Three proposed lower bounds for three attracting masses, 1, 1 and 2

In the 3D continuum (ħ = 1), three particles with masses 1, 1 and 2 have
H = p₁²/2 + p₂²/2 + p₃²/4 − 5/r₁₂ − 1/r₁₃ − 5/r₂₃.
E is the bottom of the spectrum at zero total momentum, with no exchange symmetry imposed.
Test these claims.
(a) The local energy of exp(−5r₁₂/4 − r₁₃/3 − 5r₂₃/3) is at least its value for a large triangle, where the 1/r terms vanish and no cosine exceeds 1: E ≥ (−25/4 − 1/3 − 25/3 − 5/3 − 25/3 − 10/9)/4.
(b) The local energy of exp(−5r₁₂/2 − 2r₁₃/3 − 10r₂₃/3) is −179/12 − (5/3)·cos θ₁ − (25/3)·cos θ₂ − (10/9)·cos θ₃, with θᵢ the angle at i. A triangle's cosines sum to at most 3/2, at 60°, so E ≥ −179/12 − (5/3 + 25/3 + 10/9)/2.
(c) With reduced masses 1/2, 2/3 and 2/3, no pair can lie below its own ground state, so E ≥ −25/4 − 1/3 − 25/3.

Final and intermediate bounds are rounded outwards (lower ones down, upper ones up) unless marked otherwise, with their coefficients rounded in the safe direction. The gap comes from the printed bounds.

1. A trial state. Any state's mean energy bounds E from above. Put r₁₂ = x + y, r₁₃ = x + z, r₂₃ = y + z, with volume r₁₂r₁₃r₂₃ dx dy dz. For the weight exp(−αx − βy − γz), let Π = αβγ. In units of 1/Π³, the overlap (the integral of 1) is 2(α + β + γ)(αβ + αγ + βγ) − 4Π, and the integral of 1/r₁₂ is 2α²β² + (α + β + γ)Π. By parts, ψ = e^(−F) has ⟨p²⟩ = ⟨∇²F⟩/2. Take ψ = exp(−3r₁₂/2 − r₁₃ − 2r₂₃).
ψ² has (α, β, γ) = (5, 7, 6), Π = 210 and overlap 2·18·107 − 4·210 = 3012. 1/r₁₂ gives 2·35² + 3780 = 6230, 1/r₁₃ gives 2·30² + 3780 = 5580 and 1/r₂₃ gives 2·42² + 3780 = 7308.
Then p₁² gives (3/2)·6230 + 5580 = 14925, p₂² gives (3/2)·6230 + 2·7308 = 23961 and p₃² gives 5580 + 2·7308 = 20196. The kinetic energy is (1/2)·14925 + (1/2)·23961 + (1/4)·20196 = 24492 and the net attraction is 5·6230 + 5580 + 5·7308 = 73270.
Multiplying the exponents by λ gives ⟨H⟩ ≤ 8.1315λ² − 24.326λ. At λ ≈ 1.496, E ≤ −24.326²/(4·8.1315) ≤ −18.19.

2. A bound that holds. Each of these momenta is conjugate to its pair's separation, and is squared using p₁ + p₂ + p₃ = 0:
k₁₂ = 0.7p₁ − 0.3p₂, k₁₂² = 0.7p₁² + 0.3p₂² − 0.21p₃²
k₁₃ = 2p₁/3 − p₃/3, k₁₃² = 2p₁²/3 − 2p₂²/9 + p₃²/3
k₂₃ = 0.45p₂ − 0.55p₃, k₂₃² = −0.2475p₁² + 0.45p₂² + 0.55p₃²
The kinetic energy is at least 0.795k₁₂² + 0.16k₁₃² + 0.66k₂₃², term by term:
p₁²: 0.7·0.795 + (2/3)·0.16 − 0.2475·0.66 ≤ 1/2
p₂²: 0.3·0.795 − (2/9)·0.16 + 0.45·0.66 ≤ 1/2
p₃²: −0.21·0.795 + (1/3)·0.16 + 0.55·0.66 ≤ 1/4
As ak² − g/r ≥ −g²/(4a), E ≥ −(25/0.795 + 1/0.16 + 25/0.66)/4 ≥ −18.90.

3. The claims.
(a) comes to −6.51 (rounded down), and is false: the trial state lies at least 11.68 below it. Those exponents are half the cusp values, so −5/(2r₁₂) − 1/(2r₁₃) − 5/(2r₂₃) is left over and the local energy has no lower bound.
(b) comes to −20.47 (rounded up). That's true, as E ≥ −18.90, but the argument fails. With unequal weights the equilateral triangle isn't the worst: the cosine terms reach 25/3 + 5/3 − 10/9 ≈ 8.889, not 5.556.
(c) comes to −14.92 (rounded down), and is false: the trial state lies at least 3.27 below it. At zero total momentum the pairs' kinetic energies add up to the total only with the weights (mᵢ + mⱼ)/4, which are 1/2, 3/4 and 3/4.

Result: −18.90 ≤ E ≤ −18.19. The gap is 3.9% of the trial state's total binding, 18.19.